Bound states of a network with five attractive vertices and one lead

The wires are AB, AC, BE, DF, GI, HJ, HK, JL, KM of length 1; BD, EF, EG, GH of length 2. A half-infinite lead starts at A. A continuous ψ has the energy ∫ψ′² + Σαψ(vertex)², with α = −1 at J; α = −1/2 at A, E, F and H; α = 0 at C, I and M; α = 1 at D, K and L; α = 2 at G; α = 3 at B. Count the levels λ = −κ² below the continuum, and bound them.

Bounds on λ and κ are rounded outwards (lower ones down, upper ones up), and for the supersolution κ coth κℓ is rounded down and κ/sinh κℓ up. Percentages and factors come from the printed bounds, and are rounded up.

For given vertex values, named after the vertices, the least energy is approached with ψ linear on the wires and nearly constant on the leads:

3A²/2 + 11B²/2 + C² + 5D²/2 + 3E²/2 + F² + 4G² + 2H² + I² + J² + 3K² + 2L² + M² − 2AB − 2AC − BD − 2BE − 2DF − EF − EG − GH − 2GI − 2HJ − 2HK − 2JL − 2KM
= (C − A)² + (1/2)(A − 2B)² + (I − G)² + 2(L − J/2)² + (1/2)(J − 2H)² + (M − K)² + 2(K − H/2)² − (1/2)(H + G)² + (7/2)(G − E/7)² + (7/2)(B − D/7 − 2E/7)² + (17/7)(D − E/17 − 7F/17)² + (135/119)(E − 133F/270)² + (169/540)F².

With one negative square, there is exactly one negative level.

Cutting every wire at its midpoint lowers all levels, and forcing ψ = 0 at a vertex's neighbours raises the lowest. Either way, each attractive vertex is left at the centre of a star, whose κ solves one equation.

vertex | cut star | pinned star
A | κ[1 + 2 tanh(κ/2)] = 1/2, κ ≤ 0.367 | unbound: Σ1/ℓ = 2 ≥ 1/2
E | κ[tanh(κ/2) + 2 tanh(κ)] = 1/2, κ ≤ 0.461 | unbound: Σ1/ℓ = 2 ≥ 1/2
F | κ[tanh(κ/2) + tanh(κ)] = 1/2, κ ≤ 0.602 | unbound: Σ1/ℓ = 3/2 ≥ 1/2
H | κ[2 tanh(κ/2) + tanh(κ)] = 1/2, κ ≤ 0.514 | unbound: Σ1/ℓ = 5/2 ≥ 1/2
J | κ[2 tanh(κ/2)] = 1, κ ≤ 1.044 | unbound: Σ1/ℓ = 2 ≥ 1

So λ₁ ≥ −1.09. No pinned star binds, though the network does.

For given vertex values, the least energy plus κ²∫ψ² is a quadratic form. Its matrix Q has the diagonal α + κ×(leads) + Σκ coth κℓ and the off-diagonals −κ/sinh κℓ. At κ = 0.34, (κ coth κℓ, κ/sinh κℓ) is (1.038, 0.981) for ℓ = 1; (0.574, 0.464) for ℓ = 2. Rounded down and applied to (3, 2, 3, 3, 6, 6, 11, 64, 11, 105, 30, 51, 29), Q gives

A: 1.916×3 − 0.981×(2 + 3) = 0.843
B: 5.650×2 − 0.981×(3 + 6) − 0.464×3 = 1.079
C: 1.038×3 − 0.981×3 = 0.171
D: 2.612×3 − 0.464×2 − 0.981×6 = 1.022
E: 1.686×6 − 0.981×2 − 0.464×(6 + 11) = 0.266
F: 1.112×6 − 0.981×3 − 0.464×6 = 0.945
G: 4.186×11 − 0.464×(6 + 64) − 0.981×11 = 2.775
H: 2.150×64 − 0.464×11 − 0.981×(105 + 30) = 0.061
I: 1.038×11 − 0.981×11 = 0.627
J: 1.076×105 − 0.981×(64 + 51) = 0.165
K: 3.076×30 − 0.981×(64 + 29) = 1.047
L: 2.038×51 − 0.981×105 = 0.933
M: 1.038×29 − 0.981×30 = 0.672

Such a positive vector with no negative row (a supersolution) makes Q positive semidefinite, so λ₁ ≥ −0.1156. In general Q has one negative pivot for each level below −κ². Take the pivots from A to M.

At κ = 0.328 they are 1.90, 5.13, 0.477, 2.56, 1.46, 0.555, 3.98, 2.09, 0.787, 0.605, 2.25, 0.186, 0.016, and at 0.327 the negative one is M's −0.00034, so −0.10759 ≤ λ₁ ≤ −0.10692.

Against that upper bound, κ² of the deepest cut star overstates the binding energy by at most a factor of 11, and the supersolution, with κ set just above the numerical ground state's, overstates it by at most 8.2%.

With R the inverse of the zero-energy form's matrix, changing one α by −1/Rᵥᵥ makes that form singular, and a level passes through zero.

vertex | α | Rᵥᵥ | the count becomes
A | −1/2 | 678/169 | 2 for α < −254/339 ≈ −0.749
B | 3 | 85/169 | 2 for α < 86/85 ≈ 1.01
C | 0 | 847/169 | 2 for α < −169/847 ≈ −0.200
D | 1 | 175/169 | 2 for α < 6/175 ≈ 0.0343
E | −1/2 | 280/169 | 2 for α < −309/280 ≈ −1.10
F | −1/2 | 540/169 | 2 for α < −439/540 ≈ −0.813
G | 2 | 54/169 | 2 for α < −61/54 ≈ −1.13
H | −1/2 | −284/169 | 0 for α ≥ 27/284 ≈ 0.0951
I | 0 | 223/169 | 2 for α < −169/223 ≈ −0.758
J | −1 | −798/169 | 0 for α ≥ −629/798 ≈ −0.788
K | 1 | 27/338 | 2 for α < −311/27 ≈ −11.5
L | 1 | −115/169 | 0 for α ≥ 284/115 ≈ 2.47
M | 0 | 365/338 | 2 for α < −338/365 ≈ −0.926